A two-dimensional donor in a disc with a harmonic potential: local-energy bounds

In effective atomic units, H = −½∇² − 1/r + 0.00125r² acts in the 2D continuum region r < 5, with ψ = 0 at r = 5. States go as e^(imφ). Bound E, the lowest level with m = −1, from both sides. Levels are counted within that sector.

Bounds, including intermediate ones, are rounded outwards (lower ones down, upper ones up). Gaps and shortfalls come from the printed numbers.

The term 0.00125r² is at least 0. Removing the wall at r = 5 lowers every level, to the Coulomb level n = 1 + 1/2 = 3/2, so E ≥ −1²/(2·1.5²) ≥ −0.2223. A share 0.87 of the kinetic energy holds −1/r above its level n = 3/2, −(2/9)/0.87. The other 0.13 sees the empty cavity, whose lowest level exceeds 0.2936, so E ≥ 0.13·0.2936 − (2/9)/0.87 ≥ −0.2173. The tangent 1/r ≤ (15/32)/r² + 8/15 turns the empty cavity's Bessel order 1 into 1/4. That function's first positive zero exceeds 2.78, so E ≥ 2.78²/50 − 8/15 ≥ −0.3788.

Put r = 5x and write the radial function as r f(x). On 0 < x < 1,
  Hf = [−16x f″ − 48f′ − (160 − 25x³)f]/(800x).
The boundary condition is f(1) = 0. If f > 0 inside, E lies between the extremes of the local energy e = Hf/f (Barta). For e to stay finite, f needs f′(0) = −(10/3)f(0) (the cusp) and f″(1) = −3f′(1).

For f = a₀ + a₁x + a₂x² + a₃x³ that means 10a₀ + 3a₁ = 0, a₀ + a₁ + a₂ + a₃ = 0 and 3a₁ + 8a₂ + 15a₃ = 0, so f = 21 − 70x + 75x² − 26x³ = (1 − x)(21 − 49x + 26x²). It has a zero between 0 and 3/4, since f(3/4) = −9/32, and gives no bound.

Degree 5 allows:
  f = (1 − x)(15 − 35x + 40x² − 24x³ + 6x⁴) = 15 − 50x + 75x² − 64x³ + 30x⁴ − 6x⁵,
  f′ = −50 + 150x − 192x² + 120x³ − 30x⁴,
  f″ = 150 − 384x + 360x² − 120x³,
  800x·Hf = −1600x + 3360x² − 905x³ − 2690x⁴ + 2835x⁵ − 1600x⁶ + 750x⁷ − 150x⁸,
  e = (−320 + 352x + 171x² − 367x³ + 200x⁴ − 120x⁵ + 30x⁶)/(2400 − 5600x + 6400x² − 3840x³ + 960x⁴).
Expand both polynomials in x^j(1 − x)^(6 − j):
j | numerator | denominator | ratio
0 | −320 | 2400 | −0.1333
1 | −1568 | 8800 | −0.1782
2 | −2869 | 14400 | −0.1992
3 | −2563 | 13760 | −0.1863
4 | −1155 | 7840 | −0.1473
5 | −297 | 2400 | −0.1238
6 | −54 | 320 | −0.1688
The denominators are positive, so f has no other zero and e is a weighted mean of the ratios. Rows 2 and 5, rounded outwards, prove −0.1993 ≤ E ≤ −0.1237. Subdivision sharpens that to −0.1783 ≤ E ≤ −0.1333, with e least near x = 0.43.

Degree 9 does better:
  f = (1 − x)(687 − 1603x + 1990x² − 1700x³ + 1133x⁴ − 610x⁵ + 255x⁶ − 72x⁷ + 10x⁸) = 687 − 2290x + 3593x² − 3690x³ + 2833x⁴ − 1743x⁵ + 865x⁶ − 327x⁷ + 82x⁸ − 10x⁹,
  f′ = −2290 + 7186x − 11070x² + 11332x³ − 8715x⁴ + 5190x⁵ − 2289x⁶ + 656x⁷ − 90x⁸,
  f″ = 7186 − 22140x + 33996x² − 34860x³ + 25950x⁴ − 13734x⁵ + 4592x⁶ − 720x⁷,
  800x·Hf = −93504x + 310720x² − 480297x³ + 465550x⁴ − 295615x⁵ + 98966x⁶ + 18185x⁷ − 40855x⁸ + 23225x⁹ − 8175x¹⁰ + 2050x¹¹ − 250x¹²,
  e = (−93504 + 217216x − 263081x² + 202469x³ − 93146x⁴ + 5820x⁵ + 24005x⁶ − 16850x⁷ + 6375x⁸ − 1800x⁹ + 250x¹⁰)/(549600 − 1282400x + 1592000x² − 1360000x³ + 906400x⁴ − 488000x⁵ + 204000x⁶ − 57600x⁷ + 8000x⁸).
Expand both polynomials in x^j(1 − x)^(10 − j):
j | numerator | denominator | ratio
0 | −93504 | 549600 | −0.170131
1 | −717824 | 4213600 | −0.170359
2 | −2515817 | 14782400 | −0.170190
3 | −5302883 | 31161600 | −0.170174
4 | −7431827 | 43656800 | −0.170233
5 | −7227535 | 42459200 | −0.170223
6 | −4939964 | 29033600 | −0.170146
7 | −2346007 | 13788800 | −0.170139
8 | −741458 | 4356800 | −0.170184
9 | −140817 | 828000 | −0.170069
10 | −12246 | 72000 | −0.170083
Rows 1 and 9, rounded outwards, prove −0.170359 ≤ E ≤ −0.170068. Subdivision sharpens that to −0.170238 ≤ E ≤ −0.170082, with e least near x = 0.16.

The next level in the sector is Δ ≈ 0.616 higher. Polynomials fitted to flatten e about a numerical solution's energy, checked exactly, give:
degree | lower | upper | gap/Δ | seconds
5 | −0.191 | −0.143 | 0.078 | 0.006
7 | −0.17067 | −0.16973 | 0.0015 | 0.01
9 | −0.170207 | −0.170194 | 2.1e-5 | 0.01
11 | −0.17020109 | −0.17020096 | 2.1e-7 | 0.02

At E ≈ −0.1702 the eigenfunction's series begins 1 − 3.33x + 5.23x² − 5.38x³ + 4.16x⁴ − 2.65x⁵, and f/687 begins 1 − 3.33x + 5.23x² − 5.37x³ + 4.12x⁴ − 2.54x⁵. The printed f of degree 9 has ⟨r⟩ ≈ 2.207, against 2.207 for the eigenfunction (both uncertified). Its bounds are 2.5e-4 Δ apart, while its mean energy is only 1.7e-9 Δ above E (from unrounded values). The comparison bounds fall short of the best upper bound by 0.085 Δ (free atom), 0.076 Δ (shared kinetic energy) and 0.34 Δ (inverse-square tangent).

Local-energy bounds on the same level with ∂ψ/∂r = −σψ at r = 5:
σ | lower | upper
0 | −0.24720 | −0.24719
0.2 | −0.22743 | −0.22742
2 | −0.18611 | −0.18610
∞ (ψ = 0) | −0.17021 | −0.17020